A one-dimensional mixture of three Bose gases and two Fermi gases with contact repulsion

Spinless particles fill an infinite line, with ħ = 1, total density 1 and pair potentials λc δ(x − x′). We bound the ground-state energy per particle, E, at λ = 0.05, 0.2, 1 and 2.

Species | Density | Mass | c with A | c with B | c with C | c with D | c with E
A (boson) | 0.1 | 1 | 4 | 3 | 4 | 0 | 0
B (boson) | 0.1 | 0.5 | 3 | 3 | 3 | 1 | 1
C (boson) | 0.5 | 0.5 | 4 | 3 | 4 | 3 | 2
D (fermion) | 0.2 | 0.5 | 0 | 1 | 3 | – | 2
E (fermion) | 0.1 | 2 | 0 | 1 | 2 | 2 | –

Bounds on E and e(γ) are rounded outwards (lower ones down, upper ones up). Gaps come from the printed numbers.

A Lieb–Liniger gas of density n, inverse mass μ and coupling g has the energy density μn³e(γ)/2, with γ = g/(μn). Here e rises from γ at weak coupling to π²/3, and is enclosed from its integral equation, at the unrounded γ. The lowest state of any symmetry is bosonic, so this is a lower bound for any set of species that share μ and g. Split H into such pieces, where the μ's of those that hold a species add to at most its 1/mass, and the g's of those that hold a pair to at most its λc. The pieces' energies add to a lower bound. Like fermions never meet, so their coupling counts as ∞.

λ | Piece | n | μ | g | γ | e(γ) ≥ | Energy
0.05 | BCDE | 0.9 | 0.14 | 0.05 | 0.397 | 0.3008 | 0.01535
0.05 | ABC | 0.7 | 1 | 0.1 | 0.143 | 0.1212 | 0.02079
0.05 | CDE | 0.8 | 0.13 | 0.05 | 0.481 | 0.3541 | 0.01178
0.05 | D | 0.2 | 1.73 | ∞ | ∞ | 3.289 | 0.02276
0.05 | E | 0.1 | 0.23 | ∞ | ∞ | 3.289 | 0.00038
So E ≥ 0.0710. Unused coupling: AA 0.1, AB 0.05, AC 0.1, CD 0.05.
0.2 | BCDE | 0.9 | 0.27 | 0.2 | 0.823 | 0.5493 | 0.0541
0.2 | ABC | 0.7 | 1 | 0.374 | 0.534 | 0.3868 | 0.0663
0.2 | CDE | 0.8 | 0.23 | 0.2 | 1.09 | 0.6809 | 0.0401
0.2 | BC | 0.6 | 0.5 | 0.0259 | 0.0863 | 0.07605 | 0.0041
0.2 | B | 0.1 | 0.23 | 0.0001 | 0.00435 | 0.004207 | 5×10⁻⁷
0.2 | D | 0.2 | 1.5 | ∞ | ∞ | 3.289 | 0.0197
So E ≥ 0.184. Unused coupling: AA 0.426, AB 0.226, AC 0.426, BC 0.0001, CC 0.0001, CD 0.2.
1 | BCDE | 0.9 | 0.42 | 1 | 2.65 | 1.2545 | 0.1921
1 | ABC | 0.7 | 1 | 1.8 | 2.57 | 1.2329 | 0.2114
1 | CDE | 0.8 | 0.08 | 0.25 | 3.91 | 1.5649 | 0.0320
1 | CD | 0.7 | 0.5 | 0.933 | 2.67 | 1.2603 | 0.1081
1 | B | 0.1 | 0.58 | 0.2 | 3.45 | 1.4632 | 0.0004
1 | D | 0.2 | 1 | ∞ | ∞ | 3.2898 | 0.0132
So E ≥ 0.557. Unused coupling: AA 2.2, AB 1.2, AC 2.2, BC 0.2, CC 0.017, CD 0.817, CE 0.75, DE 0.75.
2 | BCDE | 0.9 | 0.48 | 2 | 4.63 | 1.705 | 0.2983
2 | ABC | 0.7 | 1 | 3.9 | 5.57 | 1.858 | 0.3186
2 | CDE | 0.8 | 0.0184 | 0.11 | 7.47 | 2.093 | 0.0099
2 | CD | 0.7 | 0.5 | 1.98 | 5.66 | 1.870 | 0.1604
2 | B | 0.1 | 0.52 | 0.1 | 1.92 | 1.023 | 0.0003
2 | C | 0.5 | 0.0016 | 0.01 | 12.5 | 2.461 | 0.0002
2 | D | 0.2 | 1.0016 | ∞ | ∞ | 3.289 | 0.0132
2 | E | 0.1 | 0.0016 | ∞ | ∞ | 3.289 | 3×10⁻⁶
So E ≥ 0.800. Unused coupling: AA 4.1, AB 2.1, AC 4.1, BC 0.1, CD 1.91, CE 1.89, DE 1.89.

From above, a group of species shares one Lieb–Liniger wavefunction, with μ averaged over its particles and g over its pairs. Groups that overlap are independent, and add the mean field λc n n′ for each two of their species. Separate domains divide the line; n is then the density inside one, and its energy is weighted by its share.

λ | Group | Domain (share) | n | μ | g | γ | e(γ) ≤ | Energy
0.05 | ABC | 1 (1) | 0.7 | 13/7 | 183/980 | 0.144 | 0.1219 | 0.03883
0.05 | D | 1 (1) | 0.2 | 2 | ∞ | ∞ | 3.290 | 0.02632
0.05 | E | 1 (1) | 0.1 | 0.5 | ∞ | ∞ | 3.290 | 0.00082
Mean field adds 0.02350, so E ≤ 0.0895.
0.2 | ABC | 1 (1) | 0.7 | 13/7 | 183/245 | 0.575 | 0.41090 | 0.13087
0.2 | D | 1 (1) | 0.2 | 2 | ∞ | ∞ | 3.2899 | 0.02632
0.2 | E | 1 (1) | 0.1 | 0.5 | ∞ | ∞ | 3.2899 | 0.00082
Mean field adds 0.09400, so E ≤ 0.253.
1 | AB | 1 (0.45) | 4/9 | 1.5 | 3.25 | 4.88 | 1.748 | 0.0518
1 | D | 1 (0.45) | 4/9 | 2 | ∞ | ∞ | 3.290 | 0.1300
1 | E | 1 (0.45) | 2/9 | 0.5 | ∞ | ∞ | 3.290 | 0.0041
1 | C | 2 (0.55) | 10/11 | 2 | 4 | 2.20 | 1.118 | 0.4620
Mean field adds 0.1556, so E ≤ 0.804.
2 | AB | 1 (0.43) | 20/43 | 1.5 | 6.5 | 9.32 | 2.2601 | 0.0733
2 | D | 1 (0.43) | 20/43 | 2 | ∞ | ∞ | 3.2899 | 0.1423
2 | E | 1 (0.43) | 10/43 | 0.5 | ∞ | ∞ | 3.2899 | 0.0044
2 | C | 2 (0.57) | 50/57 | 2 | 8 | 4.56 | 1.6927 | 0.6512
Mean field adds 0.3256, so E ≤ 1.197.

Method | λ = 0.05 | λ = 0.2 | λ = 1 | λ = 2
E ≥, pieces of one species (0.04 s per λ) | 0.0487 | 0.096 | 0.229 | 0.299
E ≥, pieces of up to two species (0.1 s) | 0.0589 | 0.146 | 0.442 | 0.623
E ≥, pieces of up to three species (0.2 s) | 0.0683 | 0.181 | 0.556 | 0.799
E ≥, pieces of up to four species (0.3 s) | 0.0710 | 0.184 | 0.557 | 0.800
E ≥, pieces of up to five species (0.2 s) | 0.0710 | 0.184 | 0.557 | 0.800
E ≤, all independent | 0.0913 | 0.267 | 1.080 | 2.000
E ≤, one group | 2.8787 | 2.879 | 2.879 | 2.879
E ≤, all apart | 0.2630 | 0.530 | 1.222 | 1.642
E ≤, best grouping | 0.0895 | 0.253 | 0.804 | 1.197
best gap/upper bound | 21% | 27% | 31% | 33%